Replacing the long-range repulsion in an 11-dot piece of the triangular lattice by a short-range lower bound

The dots, with one orbital each, lie on a triangular grid:

   1           2
 3   4   5   6   7
   8   9  10
    11

The 18 nearest-neighbour bonds are 3–4–5–6–7, 8–9–10, 1–3, 1–4, 2–6, 2–7, 3–8, 4–8, 4–9, 5–9, 5–10, 6–10, 8–11 and 9–11. The Hamiltonian is H = −t Σ hᵢⱼ + U Σ nᵢ↑nᵢ↓ + Σ Vᵢⱼnᵢnⱼ, where hᵢⱼ = Σσ (c†ᵢσ cⱼσ + h.c.) hops along a bond. Here t = 1 and U = 6, so energies are in units of t. The last sum has each pair of dots once. At r spacings apart, Vᵢⱼ is 2/r rounded to 0.01.

E₀ is the lowest energy of this finite extended Hubbard model with three electrons. How much of the repulsion can a short-range model keep, while staying below it as an operator?

Bounds are rounded outwards (lower ones down, upper ones up), and the uniform repulsion W is rounded down. Errors come from the printed numbers.

Up to one-body terms the repulsion is ½Σᵢⱼ Vᵢⱼnᵢnⱼ, with Vᵢᵢ = U. Some of its rows are:
dot 1: 6.00, 0.67, 2.00, 2.00, 1.15, 0.76, 0.55, 1.15, 1.00, 0.76, 0.76
dot 2: 0.67, 6.00, 0.55, 0.76, 1.15, 2.00, 2.00, 0.58, 0.76, 1.00, 0.55
dot 3: 2.00, 0.55, 6.00, 2.00, 1.00, 0.67, 0.50, 2.00, 1.15, 0.76, 1.00
dot 4: 2.00, 0.76, 2.00, 6.00, 2.00, 1.00, 0.67, 2.00, 2.00, 1.15, 1.15
dot 5: 1.15, 1.15, 1.00, 2.00, 6.00, 2.00, 1.00, 1.15, 2.00, 2.00, 1.00
dot 6: 0.76, 2.00, 0.67, 1.00, 2.00, 6.00, 2.00, 0.76, 1.15, 2.00, 0.76

Put xᵢ = nᵢ − ρᵢ, with ρ = (0.17, 0.3, 0.28, 0.38, 0.21, 0.32, 0.32, 0.34, 0.35, 0.16, 0.17) rounded from the density of H's numerical ground state, so that Σxᵢ = 0; all eigenvalues below are on such neutral vectors. If V − W is positive semidefinite on them, dropping ½x·(V − W)x can only lower the energy. This is Onsager's argument, and it leaves the repulsion W and a one-body potential. The simpler model's ground state, tried in the full H, also gives an upper bound. A uniform on-site W can be as large as V's least eigenvalue, 3.282, whose charge pattern is (0.10, 0.10, −0.20, −0.16, 0.41, −0.52, 0.12, 0.38, −0.48, 0.28, −0.02). With W = 3.28, the dropped term's mean in H's numerical ground state is spread over V's eigenvectors as follows.

eigenvalue v | ⟨x²⟩ along it | ½(v − 3.28)⟨x²⟩
3.282 | 0.2888 | 0.0003
3.304 | 0.2890 | 0.003
3.501 | 0.2694 | 0.030
3.820 | 0.2557 | 0.069
4.000 | 0.3074 | 0.111
4.231 | 0.2236 | 0.106
4.373 | 0.2173 | 0.119
5.721 | 0.1802 | 0.220
6.563 | 0.1559 | 0.256
8.802 | 0.0595 | 0.164

A small semidefinite program then chooses, for each of two ranges, a W that is positive semidefinite on neutral vectors and makes that mean nearly least, and V − W ⪰ 0 is checked exactly after rounding. The table has each entry where some W isn't 0.

dot or pair | V | W on-site | W up to one bond
1 | 6.00 | 3.36 | 4.86
2 | 6.00 | 3.97 | 5.06
3 | 6.00 | 3.79 | 4.76
4 | 6.00 | 3.16 | 4.60
5 | 6.00 | 3.38 | 4.41
6 | 6.00 | 3.24 | 4.51
7 | 6.00 | 3.83 | 5.10
8 | 6.00 | 2.97 | 4.55
9 | 6.00 | 3.16 | 4.49
10 | 6.00 | 3.29 | 4.15
11 | 6.00 | 3.88 | 4.83
1–3 | 2.00 | 0 | 0.96
1–4 | 2.00 | 0 | 0.88
2–6 | 2.00 | 0 | 0.93
2–7 | 2.00 | 0 | 1.19
3–4 | 2.00 | 0 | 0.80
3–8 | 2.00 | 0 | 0.73
4–5 | 2.00 | 0 | 0.69
4–8 | 2.00 | 0 | 0.64
4–9 | 2.00 | 0 | 0.61
5–6 | 2.00 | 0 | 0.62
5–9 | 2.00 | 0 | 0.69
5–10 | 2.00 | 0 | 0.62
6–7 | 2.00 | 0 | 0.95
6–10 | 2.00 | 0 | 0.56
8–9 | 2.00 | 0 | 0.68
8–11 | 2.00 | 0 | 0.85
9–10 | 2.00 | 0 | 0.65
9–11 | 2.00 | 0 | 0.80

Each interacting model's energy is certified by Cholesky factorization in every spin sector, in about 0.04 s. The best determinant found gives −5.563, which is 0.274 above the last row's upper bound. Errors are measured from that bound, as shares of this correlation energy.

W | largest eigenvalue of V − W | dropped term's mean in H's state | Σ⟨nᵢ↑nᵢ↓⟩ in the simpler model | E₀ ≥ | E₀ ≤ | lower bound's error
none (Hartree) | 8.80 | 4.763 | 0.17 | −10.957 | −5.273 | 1869%
uniform on-site | 5.52 | 1.078 | 0.08 | −6.990 | −5.747 | 421%
on-site | 5.29 | 0.909 | 0.09 | −6.823 | −5.745 | 360%
up to one bond | 1.96 | 0.218 | 0.07 | −6.063 | −5.830 | 82%
all of V | 0.00 | 0.000 | 0.07 | −5.838 | −5.837 | –

Cutting V off in the fluctuations x, while keeping the one-body potential, isn't safe. Taking U alone or U and the bonds' Vᵢⱼ as W leaves least eigenvalues of −2.72 and −2.90 in V − W, and gives energies of about −3.904 and −5.617, both above E₀.